Two-electron density-matrix bounds for H₃SiO⁻ with Si–O at 3.1 Å, (8e, 8o)

The model geometry is C3v, with these bond lengths in Å: Si–O 1.57; each Si–H 1.54. Angle: H1–Si–H2 100°. From there Si–O is set to 3.1 Å, the pieces moving rigidly. H is the Coulomb Hamiltonian of 8 electrons in the 8 natural orbitals of a ¹A′ CASSCF/def2-SVP solution, with 9 inner orbitals (7 a′, 2 a″) kept full. This finite model is defined by its integrals in double precision, and its lower bounds say nothing about the continuum.

Orbitals (Cs labels; main atomic weights):
1 (a′): σ(Si–H); H 1s 47%, Si 3s 47%
2 (a′): σ(Si–H1); H1 1s 41%, Si 3p 38%
3 (a″): σ(Si–H2, Si–H3); H2/H3 1s 61%, Si 3p 38%
4 (a′): σ(Si–O); Si 3p 42%, O 2p 41%
5 (a′): σ*(Si–O); O 2p 58%, Si 3p 26%
6 (a′): σ*(Si–H); H 1s 46%, Si 3s 27%
7 (a′): σ*(Si–H1); Si 3p 55%, H1 1s 25%
8 (a″): σ*(Si–H2, Si–H3); Si 3p 55%, H2/H3 1s 38%

The determinant Φ with occupations |22220000⟩ lies at −365.1218 hartree. E is H's lowest singlet eigenvalue, in millihartree (mEh) from there, and −E will be called the correlation energy. How closely does each positivity condition bound E, and what does it forbid?

Energy bounds are rounded outwards (lower ones down, upper ones up). The gaps and percentages that follow come from the printed numbers, and are rounded down where marked ≥.

⟨H⟩ is linear in the one- and two-electron density matrices (the moments), so its minimum under conditions that every state obeys is a lower bound, here certified in interval arithmetic. The minimizing moments are called the optimum. With annihilators a, occupations n = a†a and their total N, ⟨B†B⟩ ≥ 0 for any linear combination B of monomials aa (D), a†a† (Q) or a†a (G). For aaa (T1) or a†aa (T2), the three-electron terms cancel in ⟨B†B + BB†⟩ ≥ 0. The moments are spin-invariant, and obey the sum rules ⟨X(N − 8)⟩ = ⟨XS_z⟩ = 0 for X = 1 or a†a. So the 8 electrons form 10 singlet and 18 triplet pairs, as do the 8 holes. The 616 distinct moments fill blocks of these sizes.
operators | A′ | A″
D, Q, spin 0 | 24 | 12
D, Q, spin 1 | 16 | 12
G, spin 0 | 40 | 24
G, spin 1 | 40 | 24
T1, spin 1/2 | 94 | 74
T1, spin 3/2 | 26 | 30
T2, spin 1/2 | 288 | 224
T2, spin 3/2 | 120 | 104

H couples Φ by V = 179 mEh to a function with occupations |22202000⟩ that lies Δ = 262 above it, so those two alone reach about Δ/2 − √(V² + Δ²/4) = −91. Full CI (924 ¹A′ functions) gives a state Ψ with the leading weights |22220000⟩ 0.770, |22202000⟩ 0.195, |20220020⟩ 0.0028, |22020002⟩ 0.0028, |11220110⟩ 0.0027, |12120101⟩ 0.0027 and occupations 1.985, 1.974, 1.974, 1.593, 0.409, 0.024, 0.021, 0.021. Ψ proves E ≤ −135.8270 and is numerically exact, so a lower bound's gap to that is its own slack. Among cheaper upper bounds, CISD (87 functions) gives −124.4, CISDT (299 functions) gives −126.0 and CISDTQ (625 functions) gives −135.60.

In the ladder, Pauli caps each spin orbital at one electron. An eigenvalue is the least value of a condition's mean square over B with coefficients of norm 1, and the last column has those below −10⁻⁵ of the next two conditions, at each optimum.
conditions | E ≥ | gap | gap over −E | seconds | eigenvalues
D | −2506 | 2370.173 | 1745% | 0.1 | Q −1.8, G −5.3
D+Pauli | −1634 | 1498.173 | 1103% | 0.1 | Q −1.0, G −2.8
DQ | −219.0 | 83.173 | 61% | 0.1 | G −0.72, T1 −0.15
DG | −150.13 | 14.303 | 11% | 0.2 | Q −0.047, T1 −0.045
DQG | −146.48 | 10.653 | 7.8% | 0.2 | T1 −0.010, T2 −0.016
DQG+T1 | −138.17 | 2.343 | 1.7% | 0.6 | T2 −0.0019
DQG+T2 | −135.9837 | 0.1567 | 0.12% | 4.6 | T1 −0.00002
DQG+T1+T2 | −135.9832 | 0.1562 | 0.11% | 5.0 | –

D alone lets orbital 1 [σ(Si–H)] hold 3.78 electrons, and Pauli closes 37% of the D gap.

The D+Pauli optimum violates Q, for example on orbitals 3 [σ(Si–H2, Si–H3)] and 4 [σ(Si–O)]. For B = a†₃↑a†₄↑, B†B = (1−n₃↑)(1−n₄↑) = 1 − n₃↑ − n₄↑ + n₃↑n₄↑ has the mean 0.003 in Ψ, but −0.576 in that optimum. In all, Q closes 94% of the D+Pauli gap. Imposing this inequality alone gives E ≥ −1630, or 0.3% of the gain from Q. All of Q on these 2 orbitals gives E ≥ −1630, or 0.3% of that gain.

The DQ optimum violates G, for example on orbitals 2 [σ(Si–H1)], 4 [σ(Si–O)], 5 [σ*(Si–O)] and 7 [σ*(Si–H1)]. Take B₁ = a†₅↑a₄↑, B₂ = a†₄↓a₅↓ and B₃ = a†₂↑a₇↑.
rounded mean of | Ψ | DQ
B₁†B₁ = n₄↑(1−n₅↑) = n₄↑ − n₄↑n₅↑ | 0.794 | 0.773
B₂†B₂ = (1−n₄↓)n₅↓ = n₅↓ − n₄↓n₅↓ | 0.202 | 0.226
B₃†B₃ = (1−n₂↑)n₇↑ = n₇↑ − n₂↑n₇↑ | 0.006 | 0.024
B₁†B₂ = a†₄↑a₅↑a†₄↓a₅↓ = a†₄↑a†₄↓a₅↓a₅↑ | −0.399 | −0.370
B₁†B₃ = a†₄↑a₅↑a†₂↑a₇↑ = −a†₂↑a†₄↑a₇↑a₅↑ | −0.002 | −0.132
B₂†B₃ = a†₅↓a₄↓a†₂↑a₇↑ = −a†₂↑a†₅↓a₇↑a₄↓ | 0.001 | −0.041
For B = B₁ + B₂ + 2B₃, the last column gives ⟨B†B⟩ = 0.773 + 0.226 + 4×0.024 − 2×0.370 − 4×0.132 − 4×0.041 = −0.337, against 0.218 in Ψ. In all, G closes 87% of the DQ gap. Imposing this 3×3 block alone gives E ≥ −215.5, or 4.8% of the gain from G. All of G on these 4 orbitals gives E ≥ −209.7, or 13% of that gain.

The DG optimum violates Q, for example on orbitals 1 [σ(Si–H)], 4 [σ(Si–O)] and 5 [σ*(Si–O)]. Take B₁ = a†₁↑a†₁↓ and B₂ = a†₄↑a†₅↓.
rounded mean of | Ψ | DG
B₁†B₁ = (1−n₁↑)(1−n₁↓) = 1 − n₁↑ − n₁↓ + n₁↑n₁↓ | 0.002 | 0.010
B₂†B₂ = (1−n₄↑)(1−n₅↓) = 1 − n₄↑ − n₅↓ + n₄↑n₅↓ | 0.001 | 0.000
B₁†B₂ = a₁↓a₁↑a†₄↑a†₅↓ = a†₄↑a†₅↓a₁↓a₁↑ | 0.000 | −0.019
In the last column B₂ has a mean square of about zero, which by Cauchy–Schwarz leaves no room for such a cross term. For B = B₁ + B₂, ⟨B†B⟩ = 0.010 + 0.000 − 2×0.019 = −0.028, against 0.003 in Ψ. In all, Q closes 26% of the DG gap. Imposing this 2×2 block alone gives E ≥ −149.87, or 7.1% of the gain from Q. All of Q on these 3 orbitals gives E ≥ −149.62, or 14% of that gain.

The DQG optimum violates T1, for example on orbitals 1 [σ(Si–H)], 4 [σ(Si–O)], 5 [σ*(Si–O)] and 7 [σ*(Si–H1)]. Take B₁ = a₇↑a₅↑a₁↓ and B₂ = a₇↑a₅↑a₄↓ (braces are anticommutators).
rounded mean of | Ψ | DQG
{B₁†, B₁} = n₁↓n₅↑n₇↑ + (1−n₁↓)(1−n₅↑)(1−n₇↑) = 1 − n₁↓ − n₅↑ − n₇↑ + n₁↓n₅↑ + n₁↓n₇↑ + n₅↑n₇↑ | 0.0058 | 0.0024
{B₂†, B₂} = n₄↓n₅↑n₇↑ + (1−n₄↓)(1−n₅↑)(1−n₇↑) | 0.0012 | −0.0001
{B₁†, B₂} = [n₅↑n₇↑ − (1−n₅↑)(1−n₇↑)]a†₁↓a₄↓ = −(1 − n₅↑ − n₇↑)a†₁↓a₄↓ | −0.0013 | −0.0026
The last column's −0.0001 for B₂ is already impossible, and the cross term makes it worse. For B = B₁ + B₂, ⟨B†B + BB†⟩ = 0.0024 − 0.0001 − 2×0.0026 = −0.0029, against 0.0044 in Ψ. In all, T1 closes 78% of the DQG gap. Imposing this 2×2 block alone gives E ≥ −146.46, or 0.2% of the gain from T1. All of T1 on these 4 orbitals gives E ≥ −146.30, or 2.2% of that gain.

The DQG optimum violates T2, for example on orbitals 1 [σ(Si–H)], 5 [σ*(Si–O)] and 6 [σ*(Si–H)]. Take B₁ = a†₅↓a₆↑a₁↑ and B₂ = a†₅↓a₅↑a₁↑.
rounded mean of | Ψ | DQG
{B₁†, B₁} = n₁↑(1−n₅↓)n₆↑ + (1−n₁↑)n₅↓(1−n₆↑) = n₅↓ − n₁↑n₅↓ + n₁↑n₆↑ − n₅↓n₆↑ | 0.0076 | 0.0018
{B₂†, B₂} = n₁↑n₅↑(1−n₅↓) + (1−n₁↑)(1−n₅↑)n₅↓ | 0.0017 | 0.0016
{B₁†, B₂} = [n₁↑(1−n₅↓) − (1−n₁↑)n₅↓]a†₆↑a₅↑ = (n₁↑ − n₅↓)a†₆↑a₅↑ | 0.0021 | 0.0042
In the last column the cross term's size exceeds the Cauchy–Schwarz limit √(0.0018×0.0016) = 0.0017. For B = B₁ − B₂, ⟨B†B + BB†⟩ = 0.0018 + 0.0016 − 2×0.0042 = −0.0050, against 0.0051 in Ψ. In all, T2 closes 99% of the DQG gap. Imposing this 2×2 block alone gives E ≥ −146.43, or 0.5% of the gain from T2. All of T2 on these 3 orbitals gives E ≥ −146.31, or 1.6% of that gain.

T2 closes 93% of the DQG+T1 gap. Its eigenvalue −0.0019 at that optimum belongs to B = 0.22 a†₆↑a₇↑a₂↑ − 0.22 a†₆↑a₈↑a₃↑ − 0.21 a†₁↓a₂↓a₂↑ − 0.21 a†₁↓a₃↓a₃↑ + 0.19 n₆↓a₁↑ + …

The optima's moments, here and above, are uncertified. In this selection, n with no arrow counts both spins, and S is an orbital's spin.
rounded mean of | Ψ | DQG+T1+T2 | DQG+T1 | DQG | DQ
n₁ | 1.985 | 1.984 | 1.984 | 1.976 | 1.942
n₂, n₃ | 1.974 | 1.974 | 1.972 | 1.971 | 1.940
n₄ | 1.593 | 1.593 | 1.592 | 1.595 | 1.548
n₅ | 0.409 | 0.409 | 0.411 | 0.408 | 0.454
n₆ | 0.024 | 0.024 | 0.025 | 0.028 | 0.060
n₇, n₈ | 0.021 | 0.021 | 0.022 | 0.026 | 0.058
a†₅↑a†₅↓a₄↓a₄↑ | −0.399 | −0.399 | −0.399 | −0.399 | −0.370
a†₇↑a†₇↓a₂↓a₂↑ | −0.059 | −0.059 | −0.062 | −0.069 | −0.134
a†₆↑a†₆↓a₂↓a₂↑ | −0.040 | −0.040 | −0.040 | −0.052 | −0.059
S₆·S₇ | −0.005 | −0.005 | −0.004 | −0.001 | 0.004

So −135.9832 ≤ E ≤ −135.8270. CISD provably holds at least 124.4/146.48 ≥ 84.9% of the correlation energy by DQG, and 124.4/135.9832 ≥ 91.4% by DQG+T1+T2.